Onsager's bound for 46 line charges in an anisotropic harmonic trap

46 classical line charges (or point vortices) move in a plane: 40 of kind A (charge q = 1) and 6 of kind B (charge q = 8). A pair at distance r has the energy −qq′ ln r, and the trap gives each particle q(x² + 3y²)/2. Enclose the lowest energy E₀.

Bounds are rounded outwards (lower ones down, upper ones up). Gaps come from the printed bounds.

Onsager's idea is to smear each charge over a disc of radius a. By Newton's theorem that can only lower the repulsions, and it adds the self-energy q²(1/8 − ½ ln a). The result is a charged fluid, whose energy is convex in its density, so it can't lie below the fluid's equilibrium.

The fluid. A uniform ellipse with charge Q = 88 and semi-axes X, Y has the inner field 2Q(x/X, y/Y)/(X + Y). To cancel the trap it needs X(X + Y) = 176 and Y(X + Y) = 176/3. So (X + Y)² = 704/3, X = 11.4891 and Y = 3.8297. Its energy is Q²[3/8 − ½ ln((X + Y)/2)] = 7744[3/8 − ¼ ln(176/3)] = −4979.1436.

Smearing also raises a particle's trap energy by (1/2)qa². The two costs are least at a² = (1/2)q, when the disc has the fluid's density, and then total q²(3/8 − ½ ln a). The table uses the unrounded a.
kind | a | cost each | cost in all
A | 0.7071 | 0.548287 | 21.9315
B | 2 | 1.81929 | 10.9157
Subtracting 32.8472 gives E₀ ≥ −5011.991.

The best of 300 numerical descents gives −5011.991 ≤ E₀ ≤ −5011.556. Smearing adds 53.00 to each of its second moments Σqx², which the table compares with the fluid's.
axis | fluid's edge | farthest particle | fluid's moment | crystal's | smeared crystal's
x | 11.49 | 9.41 | 2904 | 2852 | 2905
y | 3.83 | 3.29 | 322.7 | 269.2 | 322.2

Overlapping discs account for 10.5% of the gap (uncertified, from unrounded values): 54 AA pairs within 1.41, the closest at 1.19 (5.4%); 32 AB pairs within 2.71, the closest at 2.48 (4.9%) and 4 BB pairs within 4.00, the closest at 3.88 (0.2%). The rest is the smeared crystal's energy above the fluid's. Relative to Σq² = 424, the gap is 0.10%. Other shapes, each at its best size, do no better:
smearing | lower bound | gap
hollow rings | −5032.5 | 4.9%
Gaussian clouds | −5020.18 | 2.0%
discs of one radius, 1.552 | −5045.0 | 7.9%